Ground state of a quantum graph with two independent loops and three Dirichlet ends

The wires are AC, BE, FH, HJ, HK, IJ, IK, JL, EO, KO of length 1; AB, AD, EF, FG, FI, BO of length 3. On each, the Hamiltonian is −d²/dx². At an end marked O, ψ = 0. At the vertices A to L, ψ is continuous and its outgoing slopes add up to zero. Bound the lowest level λ₁.

Bounds are rounded outwards (lower ones down, upper ones up), and the tabulated energies are rounded up. Gaps come from the printed bounds.

The total length is 28, and cutting AB, AC, AD, FG or JL would isolate a part from O, so rearrangement onto an interval with one free end gives λ₁ ≥ π²/3136 ≥ 0.00314.

The torsion function w solves −w″ = 1. Its vertex values, named after the vertices, obey Σ(own − neighbour's)/ℓ = Σℓ/2, summed over a vertex's wires, of lengths ℓ:

10A − 2B − 6C − 2D = 21
−2A + 10B − 6E = 21
−2A + 2C = 1
−2A + 2D = 9
−6B + 14E − 2F = 15
−E + 6F − G − 3H − I = 15
−2F + 2G = 9
−2F + 6H − 2J − 2K = 3
−2F + 14I − 6J − 6K = 15
−2H − 2I + 6J − 2L = 3
−2H − 2I + 6K = 3
−2J + 2L = 1

So (A, B, C, D, E, F, G, H, I, J, K, L) = (3729, 1716, 3790, 4278, 1190, 2267, 2816, 1951, 1913, 2054, 1349, 2115)/122.

wire | ℓ | w, with x from the first end | maximum | ∫w | ∫w²
AB | 3 | 3729/122 − 4x − x²/2 | 30.57 at A | 69.2 | 1664
AC | 1 | 3729/122 + x − x²/2 | 31.07 at C | 30.9 | 955
AD | 3 | 3729/122 + 3x − x²/2 | 35.07 at D | 100.7 | 3385
BE | 1 | 858/61 − 465x/122 − x²/2 | 14.07 at B | 12.0 | 145
EF | 3 | 595/61 + 271x/61 − x²/2 | 18.58 at F | 44.8 | 687
FG | 3 | 2267/122 + 3x − x²/2 | 23.08 at G | 64.7 | 1403
FH | 1 | 2267/122 − 255x/122 − x²/2 | 18.58 at F | 17.4 | 302
FI | 3 | 2267/122 + 65x/122 − x²/2 | 18.72 at x = 65/122 | 53.6 | 962
HJ | 1 | 1951/122 + 82x/61 − x²/2 | 16.84 at J | 16.5 | 272
HK | 1 | 1951/122 − 541x/122 − x²/2 | 15.99 at H | 13.6 | 187
IJ | 1 | 1913/122 + 101x/61 − x²/2 | 16.84 at J | 16.3 | 267
IK | 1 | 1913/122 − 503x/122 − x²/2 | 15.68 at I | 13.5 | 183
JL | 1 | 1027/61 + x − x²/2 | 17.34 at L | 17.2 | 295
BO | 3 | 858/61 − 389x/122 − x²/2 | 14.07 at B | 23.3 | 232
EO | 1 | 595/61 − 1129x/122 − x²/2 | 9.754 at E | 5.0 | 33
KO | 1 | 1349/122 − 644x/61 − x²/2 | 11.06 at K | 5.6 | 42

For a positive function, the least value of −w″/w is a lower bound (Barta), so λ₁ ≥ 1/max w ≥ 0.02851. As a trial state, w gives λ₁ ≤ ∫w/∫w² ≈ 504.3/11014, at most 0.04579.

Grounding one more vertex (ψ = 0 there) gives a lowest level of at most λ₂. The new torsion function peaks at 21.41 for A, 21 for B, 21.71 for C, 21.97 for D, 111/4 for E, 1221/38 for F, 33.89 for G, 33.10 for H, 33.50 for I, 33.54 for J, 574/17 for K and 34.09 for L. With B grounded it has A = 33/2, C = 17, D = 21, E = 193/58, F = 458/29, G = 1177/58, H = 815/58, I = 811/58, J = 871/58, K = 571/58, L = 450/29 and peaks at D, so Barta gives λ₂ ≥ 0.0476.

With more digits, the energy of w is 504.2883/11013.97 ≈ 0.0457862, and its variance is 28/11013.97 − 0.0457862² ≈ 0.0004458. Temple's bound is 0.0457862 − 0.0004458/(0.0476 − 0.0457862), which leaves nothing. Each further step solves −v″ = w and replaces w by v. The table gives its energy and variance, and Temple's bound both with λ₂ ≥ 0.0476 and with λ₂ ≥ 0.0655, which an exact count of levels proves.

step | upper | variance | lower, with 0.0476 | with 0.0655 | smaller gap/upper | time so far
1 | 0.04579 | 0.0004458 | no bound | 0.02317 | 49% | <1 ms
2 | 0.041764 | 6.118×10⁻⁵ | 0.03128 | 0.03918 | 6.2% | 2 ms
3 | 0.040245 | 2.37×10⁻⁵ | 0.03702 | 0.03930 | 2.3% | 5 ms
4 | 0.03966 | 8.9×10⁻⁶ | 0.03853 | 0.03931 | 0.88% | 8 ms

With the bound on λ₂ at 1.65 times the last energy, this converges slowly. On a wire of length ℓ, a solution of energy k² is fixed by its end values, which allows an exact count. The number of levels below k² is Σ⌊kℓ/π⌋ plus the number of negative Gaussian pivots of the vertex matrix with diagonal Σ cot kℓ and off-diagonals −1/sin kℓ.

Here every kℓ is below π, so only the pivots count.

k | pivots, A to L | count
0.1982 | 7.94, 7.54, 1.56, 0.126, 1.67, 7.51, 1.05, 10.1, 10.6, 9.06, 5.24, 0.060 | 0
0.1983 | 7.93, 7.53, 1.56, 0.125, 1.62, 7.45, 1.05, 10.1, 10.5, 9.02, 5.16, −0.021 | 1

The count alone gives 0.039283 ≤ λ₁ ≤ 0.039323. The iteration's best lower bound is sharper, so in all 0.03931 ≤ λ₁ ≤ 0.039323.